Driven Jaynes–Cummings model with a Kerr term: bounds on ⟨a†²a²⟩

A doublet (σz = ±1, σ₊ = σ₋† = |↑⟩⟨↓|) couples to an untruncated oscillator a. In units of a's quantum,
H = a†a + 1.5σz + 0.5a†²a² + 0.4(aσ₊ + a†σ₋) + 0.5(σ₊ + σ₋).
Enclose ⟨a†²a²⟩ in the lowest of the states that H connects to |0,↓⟩ (no quanta).

Bounds are rounded outwards (lower ones down, upper ones up), and pivots are rounded down. Widths come from the printed numbers.

aσ₊ annihilates |0,↓⟩, and σ₊ and a†σ₋ alternately generate |0,↓⟩, |0,↑⟩, |1,↓⟩, |1,↑⟩, |2,↓⟩, …. In this chain d(n) = ⟨n|H|n⟩ and β(n) = ⟨n−1|H|n⟩², counting sites from 0.
|j,↓⟩: d(2j) = 0.5j² + 0.5j − 1.5, β(2j) = 0.16j.
|j,↑⟩: d(2j+1) = 0.5j² + 0.5j + 1.5, β(2j+1) = 0.25.
Thus d = −1.5, 1.5, −0.5, 2.5, 1.5, 4.5, 4.5, 7.5, … and β = 0, 0.25, 0.16, 0.25, 0.32, 0.25, 0.48, 0.25, ….

The lowest state is a trial state for H + εa†²a², whose lowest level therefore obeys E(ε) ≤ E(0) + ε⟨a†²a²⟩. So E(0) is needed from above, and E(±ε) from below. The state ψ = (100, −17, 7, −1) has Σψ² = 10339 and Σdψ² = −15000 + 433.5 − 24.5 + 2.5 = −14588.5, and the links subtract 2(1700√0.25 + 119√0.16 + 7√0.25) ≥ 1802.2, so ⟨H⟩ ≤ (−14588.5 − 1802.2)/10339 ≤ −1.5853. Its own value of a†²a², (0)/10339 ≈ 0, is no bound.

For ε = 0.05, d(2j) = 0.55j² + 0.45j − 1.5 and d(2j+1) = 0.55j² + 0.45j + 1.5. For any weight q > 0, a link can lower the energy by at most qψ(n)² + (β/q)ψ(n−1)², by a completed square. So H ≥ diag R, with R(n) = d(n) − q(n) − β(n+1)/q(n+1) and q(0) = 0. The weights q(2j) = 0.8j and q(2j+1) = 2.5 give
R(2j) = 0.55j² + 0.45j − 1.5 − 0.8j − 0.1 = 0.55j² − 0.35j − 1.6,
R(2j+1) = 0.55j² + 0.45j + 1.5 − 2.5 − 0.2 = 0.55j² + 0.45j − 1.2.
Beyond site 3, R(n) ≥ R(4) = −0.1 ≥ x = −1.5855, so there the pivots of H − x, eliminated inwards by p(n) = d(n) − x − β(n+1)/p(n+1), are at least q(n). From q(4) = 1.6, rounding down:
p(3): 4.0855 − 0.32/1.6 → 3.8855
p(2): 1.0855 − 0.25/3.8855 → 1.0211
p(1): 3.0855 − 0.16/1.0211 → 2.9288
p(0): 0.0855 − 0.25/2.9288 → 0.0001
All are positive, so E(0.05) ≥ −1.5855.

For ε = −0.05, d(2j) = 0.45j² + 0.55j − 1.5 and d(2j+1) = 0.45j² + 0.55j + 1.5. The same q gives R(2j) = 0.45j² − 0.25j − 1.6 and R(2j+1) = 0.45j² + 0.55j − 1.2. Beyond site 3, R(n) ≥ R(4) = −0.3 ≥ x = −1.5855, and from q(4) = 1.6:
p(3): 4.0855 − 0.32/1.6 → 3.8855
p(2): 1.0855 − 0.25/3.8855 → 1.0211
p(1): 3.0855 − 0.16/1.0211 → 2.9288
p(0): 0.0855 − 0.25/2.9288 → 0.0001
So E(−0.05) ≥ −1.5855.

Hence ⟨a†²a²⟩ ≥ (−1.5855 + 1.5853)/0.05 = −0.004 (which is trivial) and ⟨a†²a²⟩ ≤ (−1.5853 + 1.5855)/0.05 = 0.004. With more digits in the energies, and ⟨a†²a²⟩ ≈ 4.74e-6 as the scale:
last site kept | ε | lower | upper | width/⟨a†²a²⟩
1 | ±0.1 | −0.06 | 0.06 | 25316
1 | ±0.01 | −0.55 | 0.55 | 232068
1 | ±0.001 | −5.5 | 5.5 | 2320675
3 | ±0.1 | −0.00014 | 0.00014 | 59
3 | ±0.01 | −0.0014 | 0.0014 | 591
3 | ±0.001 | −0.014 | 0.014 | 5907
6 | ±0.1 | 0.00000443 | 0.00000509 | 0.14
6 | ±0.01 | 0.000004690 | 0.000004780 | 0.019
6 | ±0.001 | 0.00000460 | 0.00000490 | 0.063

The curvature −E″(0) ≈ 6.5e-6 adds about 6.5e-6|ε| to the width at small ε, while errors in the energies are divided by |ε|. From the row with last site 6 and ε = ±0.01, 0.000004690 ≤ ⟨a†²a²⟩ ≤ 0.000004780.